¹⁰⁸Xe in the d5/2–g7/2 shell model with a surface delta force, spin 2

¹⁰⁸Xe is modelled as four protons and four neutrons outside an inert ¹⁰⁰Sn core, in the finite basis of the orbits 1d5/2 and 0g7/2 at ε = 0 and 0.2 MeV. They interact only through the surface delta force −4πA δ(Ω₁₂), with all radial integrals set to 1 and A = 0.4 MeV for pairs of isospin 0 and 0.25 MeV for isospin 1. Bound E, the lowest of the 6,049 levels with spin I = 2.

Bounds are rounded outwards (lower ones down, upper ones up). Gaps come from the printed numbers, and each set of other percentages is rounded to sum to 100%, counting any unlisted rest.

Diagonal elements of the interaction V, in MeV:
d5/2–d5/2, J = 0…5: −0.75, −0.65, −0.17, −0.37, −0.07, −0.57
d5/2–g7/2, J = 1…6: −2.06, −0.75, −0.50, −0.51, −0.21, −0.65 (T = 0) and 0, −0.06, 0, −0.13, 0, −0.35 (T = 1)
g7/2–g7/2, J = 0…7: −1.00, −0.84, −0.24, −0.39, −0.12, −0.38, −0.06, −0.65
Between J = 0 pairs in d5/2, g7/2, V ≈ [−0.75, −0.87; −0.87, −1.00].

Average over all determinants of protons (d5/2)⁴, neutrons (d5/2)⁴. Pair counts times means of the unrounded V, isospin 0 then 1, are (28/3)·(−0.514) + (56/3)·(−0.150) for d5/2–d5/2. With Σε = 0, this centroid, taken without regard to spin, is −7.60.

H is the sum over 28 pairs of V + (ε₁ + ε₂)/7, whose lowest eigenvalues, with their (J, T), are at least −2.768 (1, 0), −1.718 (0, 1), −0.727 (1, 0) and −0.719 (2, 0). So E ≥ 28·(−2.768) ≥ −77.51. By Yang's bound one pair state holds at most 8·22/(2·28) = 22/7 pairs, so filling the multiplets gives E ≥ (66/7)·(−2.768) + (66/7)·(−1.718) + (64/7)·(−0.727) ≥ −48.95.

Minimizing ⟨H⟩ over two-body density matrices that obey necessary conditions gives a lower bound. Coupled to good angular momentum, the matrix has 43 entries, with ⟨I²⟩ = 6 (which fixes the spin only on average). D, Q and G require ⟨O†O⟩ ≥ 0 for O = aa, a†a† and a†a, and T1 and T2 require ⟨O†O + OO†⟩ ≥ 0 for a†a†a† and a†a†a, in blocks labelled by the rank and isospin of O. Where a row's optimum clearly violates a block not yet imposed, one is named.
conditions | blocks, largest size | E ≥ | gap | violated eigenvalue | time
D | 14, 3 | −52.68 | 509% | G(0, 1): −1.9 | 20 ms
DQ | 28, 3 | −52.68 | 509% | G(0, 1): −1.9 | 40 ms
DG | 30, 4 | −17.98 | 40% | T2(5/2, 1/2): −0.14 | 60 ms
DQG | 44, 4 | −17.98 | 40% | T2(5/2, 1/2): −0.14 | 80 ms
+T1 | 63, 17 | −17.98 | 40% | T2(5/2, 1/2): −0.14 | 0.2 s
+T2 | 84, 49 | −16.72 | 23% | – | 0.6 s
From above, diagonalization (71,291 states, 5 s) gives −15.00. So −16.72 ≤ E ≤ −15.00 MeV, with the lower bound from the +T2 row, whose own certificate isn't printed. Gaps to that upper bound are shares of 7.40 MeV, the trial state's gain below the centroid.

In the trial state, the DQG certificate's squares make up its gap of 2.98 MeV (G 87%, D 13%). Of its 16 G blocks, these matter most. Listed, from unrounded values, are the lowest eigenvalue at the DQ optimum, the MeV lost if the block is dropped, its squares' value in the trial state, and the main transitions in its leading square.
block | eigenvalue | loss | value | transitions
(0, 1) | −1.86 | 7.2 | <0.001 | 57% g7/2→g7/2, 43% d5/2→d5/2
(1, 0) | −0.59 | 4.9 | 0.002 | 39% g7/2→d5/2, 30% d5/2→g7/2, 16% d5/2→d5/2
(5, 0) | −0.91 | 4.0 | 0.93 | 34% g7/2→d5/2, 27% d5/2→g7/2, 27% g7/2→g7/2
(3, 0) | −0.82 | 2.1 | 0.51 | 45% g7/2→g7/2, 31% d5/2→d5/2, 14% g7/2→d5/2
(1, 1) | −0.80 | 1.8 | 0.17 | 34% g7/2→d5/2, 31% d5/2→g7/2, 25% g7/2→g7/2
(2, 1) | −1.26 | 0.45 | 0.33 | 51% g7/2→g7/2, 36% d5/2→d5/2, 9% g7/2→d5/2
(4, 1) | −0.95 | 0.37 | 0.27 | 37% g7/2→g7/2, 24% g7/2→d5/2, 22% d5/2→d5/2
(6, 1) | −0.91 | 0.26 | 0.36 | 49% g7/2→d5/2, 37% d5/2→g7/2, 14% g7/2→g7/2

The orbits' occupations (uncertified), and the number of pairs in the fullest J = 0 isotriplet:
optimum | d5/2 | g7/2 | pairs
DQ | 2.20 | 5.80 | <0.001
DQG | 3.59 | 4.41 | 0.84
+T1 | 3.59 | 4.41 | 0.84
+T2 | 3.88 | 4.12 | 1.30
diagonalization | 3.62 | 4.38 | 1.25

The lowest level of each of these spins, with the same H, has these two lower bounds and upper bound:
I | DQG | +T2 | E ≤
0 | −18.03 | −16.79 | −16.73
2 | −17.98 | −16.72 | −15.00
4 | −17.85 | −16.50 | −14.57
6 | −17.66 | −16.14 | −14.84
8 | −17.39 | −15.65 | −13.54
10 | −17.04 | −15.01 | −13.44
Above the I = 0 level, I = 2 lies at 0.01 to 1.79, I = 6 lies at 0.59 to 1.95 and I = 4 lies at 0.23 to 2.22 MeV, and I = 8 and 10 lie above it too. A mixture of the I = 0 and 10 trial states has the same ⟨I²⟩ as I = 2 and an energy of at most −16.55, so no further positivity condition could lift that spin's bound above that energy.